Bounds on the spread of a 1b₁ hole in ketene

Ketene, H₂CCO, is planar (yz), with C–C′–O in that order along the twofold axis z. It has C–H = 1.09 Å, C–C′ = 1.32 Å, C′–O = 1.16 Å and ∠HCC′ = 120°. Ĥ is the Coulomb Hamiltonian of 8 electrons (14 more are frozen) in 9 orbitals: 1b₂² 1b₁² 2b₂² 2b₁² of Hartree–Fock (RHF) in cc-pVDZ, and the lowest 5 of the 6 virtual combinations closest to the STO-3G space. Its rounded integrals define a finite-basis problem, not the continuum one. Energies are in eV, with totals counted from E(RHF) = −151.740 Eh. The Fock levels are 1b₂ −17.67 (29% on C), 1b₁ −17.45 (64% on O), 2b₂ −15.13 (43% on O), 2b₁ −9.81 (64% on C), 3b₂ 5.64 (61% on C′), 3b₁ 8.53 (54% on C′), 8a₁ 14.89, 9a₁ 17.28 (42% on C) and 4b₂ 19.87 (47% on C). Percentages are uncertified weights of orbitals on sets of like atoms and, below, of vectors in excitations i → a of the RHF determinant (only the largest are listed).

ψ is the lowest of 1408 ¹A₁ states (in C₂v). An electron is suddenly removed from 1b₁. Bound the probability F(t) that the ion is left less than t above ψ, from k Lanczos steps on the normalized hole state. Their diagonal and off-diagonal elements a_k and b_k are fixed by its first 2k energy moments (ψ comes from an untimed, verified diagonalization). Bounds are rounded outwards. Widths are taken from the printed bounds; other table entries, intermediate steps and diagnostics use unrounded values.

The 1b₁ spin orbital has occupation 0.9900, and its hole spreads over 1528 ²B₁ states with mean a₁ = 17.954, against Koopmans' 17.45. The variance, b₁² = 5.889², is 38% 1b₁ 2b₁ → 3b₁, 25% 1b₁ 2b₂ → 3b₂ and 11% 2b₂ 2b₁ → 3b₂. By Cantelli, F(10) ≤ 5.889²/(5.889² + 7.954²) ≈ 0.355 and F(34) ≥ 16.046²/(5.889² + 16.046²) ≈ 0.881.

With a₂ = 32.229 and b₂ = 11.935, the orthonormal polynomials at t = 22 are p₁ = 4.046/5.889 = 0.6870 and p₂ = (−10.229×0.6870 − 5.889)/11.935 = −1.0822. So a line at 22 can hold at most 1/(1 + 0.6870² + 1.0822²) ≈ 0.379. It does so when the Lanczos matrix is extended to 3×3 with the diagonal element 22 − 11.935×0.6870/(−1.0822) ≈ 29.6, which gives the rounded weights 0.5920 at 14.1, 0.3783 at 22 and 0.0296 at 43.7. By the Chebyshev–Markov–Stieltjes inequalities, its weight below t, without and with that line, encloses the true one: F(22) is in [0.591, 0.971]. No gap is needed.

The chain goes on with (a, b) = (50.3, 17.0), (67.9, 27.2), …, and 32 steps take 130 ms. The table bounds F(t), and its last row the most that any cell of a fine partition of the energy axis can hold:
t | k = 1 | k = 2 | k = 4 | k = 8 | k = 16 | k = 32
10 | [0, 0.355] | [0, 0.145] | [0, 0.015] | [0, 0.002] | [0, 0.001] | [0, 0.001]
14 | [0, 0.690] | [0, 0.577] | [0, 0.318] | [0, 0.103] | [0, 0.025] | [0, 0.001]
16 | [0, 0.901] | [0, 0.900] | [0.181, 0.827] | [0.515, 0.785] | [0.685, 0.761] | [0.738, 0.740]
18 | [0, 1] | [0.150, 0.949] | [0.603, 0.842] | [0.705, 0.802] | [0.737, 0.776] | [0.740, 0.771]
20 | [0.107, 1] | [0.418, 0.962] | [0.702, 0.860] | [0.735, 0.827] | [0.746, 0.811] | [0.768, 0.781]
22 | [0.320, 1] | [0.591, 0.971] | [0.739, 0.887] | [0.751, 0.864] | [0.767, 0.837] | [0.775, 0.828]
26 | [0.651, 1] | [0.755, 0.987] | [0.775, 0.972] | [0.789, 0.957] | [0.805, 0.937] | [0.825, 0.881]
34 | [0.881, 1] | [0.881, 1] | [0.938, 0.997] | [0.950, 0.995] | [0.959, 0.992] | [0.966, 0.988]
any one line | ≤ 1 | ≤ 0.93 | ≤ 0.81 | ≤ 0.77 | ≤ 0.76 | ≤ 0.74

Diagonalization (uncertified) finds the main lines 0.74 at 15.00 (72% 1b₁ hole), 0.042 at 21.76 (27% 1b₁ 2b₁ → 3b₁), 0.066 at 26.89 (18% 1b₁ 2b₁² → 3b₂²) and 0.029 at 27.61 (26% 2b₂ 2b₁² → 3b₂ 3b₁). The widest interval left, at t = 26, is 0.89 eV from the line at 26.89. By k = 32, at least 26% of the 1b₁ hole is provably outside its strongest line.

For each hole, the same bounds on F at a window's two ends bound the weight in it:
hole | occupation | a₁ | b₁ | k | heaviest Ritz line | window | weight in it
1b₂ | 0.985 | 18.13 | 4.49 | 32 | 0.843 at 16.48 | 14 to 18 | [0.857, 0.860]
1b₁ | 0.990 | 17.95 | 5.89 | 32 | 0.739 at 15.00 | 13 to 17 | [0.738, 0.742]
2b₂ | 0.982 | 15.76 | 5.07 | 32 | 0.889 at 14.23 | 12 to 16 | [0.888, 0.903]
2b₁ | 0.980 | 10.20 | 5.01 | 32 | 0.950 at 9.16 | 7 to 11 | [0.950, 0.951]